Glauber dynamics of the Ising ferromagnet on the anisotropic honeycomb lattice

Every site of the anisotropic honeycomb lattice (each site has 2 zigzag bonds and 1 vertical bond) has a spin + or −. A configuration's weight has a factor 5/2 per zigzag bond with equal spins and 2 per vertical bond with equal spins. At rate 1 each site is redrawn given the rest. Bound the generator's least nonzero decay rate Δ, for all large periodic systems whose sides are multiples of 6 cells.

All bounds and ranges are rounded outwards (lower limits down, upper ones up). The percentage width comes from the printed bounds.

Dobrushin's bound. A one-site difference between two coupled copies heals at rate 1. It spreads to a neighbour no faster than its influence, the total variation by which it changes that neighbour's law. So Δ ≥ 1 − Σ influence. Throughout, outside neighbours are treated as independent, even if shared or adjacent, which only adds cases. A site's law, as one neighbour (the partner) changes, with one row for each value of its odds:
other neighbours | odds +:− without the partner | P(+) if the partner is +, − | influence
zigzag bond:
zigzag +, vertical + | 5:1 | 25/27, 2/3 | 7/27
zigzag +, vertical − | 5:4 | 25/33, 1/3 | 14/33
zigzag −, vertical + | 4:5 | 2/3, 8/33 | 14/33
zigzag −, vertical − | 1:5 | 1/3, 2/27 | 7/27
vertical bond:
zigzag ++ | 25:4 | 25/27, 25/33 | 50/297
zigzag +− | 1:1 | 2/3, 1/3 | 1/3
zigzag −− | 4:25 | 8/33, 2/27 | 50/297
Here 1 − (2·14/33 + 1·1/3) is −2/11, so it fails.

Pairs. Minus the generator is a sum H of projectors hₓ = 1 − (conditional average over site x), which commute unless adjacent, so H² ≥ H + Σ{h,h′} over bonds. Also {h,h′} ≥ −c(h + h′), with c the two sites' maximal correlation given the rest. The largest distinct values:
bond | their odds without each other | joint weights | c²
zigzag | 5:4, 5:4 | [[25,8], [8,16]] | 336²/(33·24·33·24) = 196/1089
vertical | 1:1, 1:1 | [[2,1], [1,2]] | 3²/(3·3·3·3) = 1/9
So the largest c on each bond equals the largest influence, and this gains nothing on Dobrushin.

Clusters. A semidefinite program shares the products in H² among the bonds and the connected sets of k sites, so that each set's Σb{h,h′} + Σah is ≥ 0 for every boundary. Then Δ ≥ 1 − Σa, summed over the sets that contain a site.
k | shapes | boundary cases | Δ ≥ (each a constant) | Δ ≥ (each a depends on the neighbours) | unknowns in the latter | seconds
2 | 2 | 16 | fails (≈ −0.18) | fails (≈ −0.0056) | 14 | 0.01
3 | 2 | 60 | fails (≈ −0.038) | 0.0433 | 55 | 0.07
4 | 5 | 187 | 0.0198 | 0.0555 | 132 | 0.9
5 | 8 | 698 | 0.0398 | 0.0656 | 345 | 26
Without the positive products of non-neighbours, k = 5 gives 0.0345.

Upper bound. Δ ≤ ⟨H²⟩/⟨H⟩ for any test function. Take Σεₓuₓ, with u = 1, −1 on +, − and ε of one sign. With dₓ = hₓuₓ, the ratio is 1 + 2Σ_bonds Re(ε*ε′)⟨dd′⟩/Σ_sites |ε|²⟨d²⟩. Each average lies between its extremes over all boundary conditions of a surrounding patch:
patch | ⟨d²⟩ | ⟨dd′⟩ zigzag | ⟨dd′⟩ vertical | Δ ≤
6 sites (0.01 s) | 0.459 to 0.726 | −0.265 to −0.136 | −0.201 to −0.094 | 0.496
10 sites (0.01 s) | 0.51 to 0.683 | −0.245 to −0.153 | −0.182 to −0.107 | 0.396
14 sites (0.02 s) | 0.544 to 0.647 | −0.23 to −0.17 | −0.17 to −0.119 | 0.291
20 sites (0.4 s) | 0.569 to 0.634 | −0.213 to −0.181 | −0.155 to −0.128 | 0.228
Per cell, the last is 1 + (−4·0.181 − 2·0.128)/(2·0.634). So 0.0656 ≤ Δ ≤ 0.228, a width of 71% of the upper bound.